Two-mode Rabi model with a Kerr term: can a converged truncation be trusted?

A doublet (σz = ±1, σ₊ = σ₋† = |↑⟩⟨↓|) couples to untruncated oscillators a and b. In units of a's quantum,
H = a†a + b†b + 6σz + 0.0002a†²a² + 1.04(ab + a†b†)(σ₊ + σ₋).
Among the states that H connects to |1,0,↓⟩ (one quantum in a, none in b), the lowest level seems to settle when a few are kept. Is that plateau the sector's ground energy?

Bounds are rounded outwards (lower ones down, upper ones up). Gaps and percentages come from the printed numbers.

abσ₊ annihilates |1,0,↓⟩, and a†b†σ₊ and a†b†σ₋ alternately generate |1,0,↓⟩, |2,1,↑⟩, |3,2,↓⟩, |4,3,↑⟩, |5,4,↓⟩, …. In this chain d(n) = ⟨n|H|n⟩ and β(n) = ⟨n−1|H|n⟩², counting sites from 0.
|2j+1,2j,↓⟩: d(2j) = (2j+1) + 2j − 6 + 0.0002(2j+1)(2j) = 0.0008j² + 4.0004j − 5, β(2j) = 1.0816(2j+1)(2j).
|2j+2,2j+1,↑⟩: d(2j+1) = (2j+2) + (2j+1) + 6 + 0.0002(2j+2)(2j+1) = 0.0008j² + 4.0012j + 9.0004, β(2j+1) = 1.0816(2j+2)(2j+1).
Thus d = −5, 9.0004, −0.9988, 13.0024, 3.004, 17.006, 7.0084, 21.0112, … and β = 0, 2.1632, 6.4896, 12.9792, 21.632, 32.448, 45.4272, 60.5696, ….

Cut after sites 1, 2, 3, 4, 6 and 8, the chain gives the upper bounds −5.152841, −5.171456, −5.175837, −5.176794, −5.177134 and −5.177164.

Further along, a flat wave of alternating sign has about this energy:
n | (d(n) + d(n+1))/2 | β(n+1) | β(n+2) | mean d minus both √β
2 | 6.0018 | 12.9792 | 21.632 | −2.25
4 | 10.005 | 32.448 | 45.4272 | −2.43
10 | 22.0242 | 142.7712 | 168.7296 | −2.91
20 | 42.0882 | 499.6992 | 547.2896 | −3.66
40 | 82.3362 | 1862.5152 | 1953.3696 | −5.02
100 | 204.0402 | 11142.6432 | 11363.2896 | −8.12
200 | 410.0802 | 43915.1232 | 44352.0896 | −10.1
400 | 834.1602 | 174356.0832 | 175225.6896 | −2.00

For any weight q > 0, a link can lower the energy by at most qψ(n)² + (β/q)ψ(n−1)², by a completed square. So H ≥ diag R, with R(n) = d(n) − q(n) − β(n+1)/q(n+1) and q(0) = 0. The weights q(2j) = 1.04(2j+1) and q(2j+1) = 1.04(2j+2) give, for n ≥ 1,
R(2j) = 0.0008j² + 4.0004j − 5 − 1.04(2j+1) − 1.04(2j+1) = 0.0008j² − 0.1596j − 7.08,
R(2j+1) = 0.0008j² + 4.0012j + 9.0004 − 1.04(2j+2) − 1.04(2j+2) = 0.0008j² − 0.1588j + 4.8404.
So the lowest energy is E ≥ R(200) = −15.04.

Now keep up to 375 sites exact. Positive Schur pivots on those sites prove each lower bound. With S = d(0) − E ≈ 3.88:
last site kept | lower (pivots) | upper (chain cut there) | gap/S | time
46 | −15.04 (tail) | −5.17 | 2.5 | 8 ms
90 | −15.04 (tail) | −5.45 | 2.5 | 10 ms
150 | −15.04 (tail) | −7.57 | 1.9 | 20 ms
219 | −14.96 (tail) | −8.71 | 1.6 | 20 ms
294 | −13.18 (tail) | −8.87 | 1.1 | 40 ms
374 | −8.8795893682 | −8.8795893681 | 2.6e-11 | 40 ms
(tail): set by the least R further out.

So the plateau is misleading: E lies at least 3.70 below −5.177164. The last trial state peaks on site 196, |197,196,↓⟩, with ⟨a†a⟩ ≈ 199, ⟨b†b⟩ ≈ 198 and ⟨σz⟩ ≈ −0.015, where the chain cut after site 8 has ⟨a†a⟩ ≈ 1.03, ⟨b†b⟩ ≈ 0.0339 and ⟨σz⟩ ≈ −0.971 (uncertified). The first bound is short by 159% of S.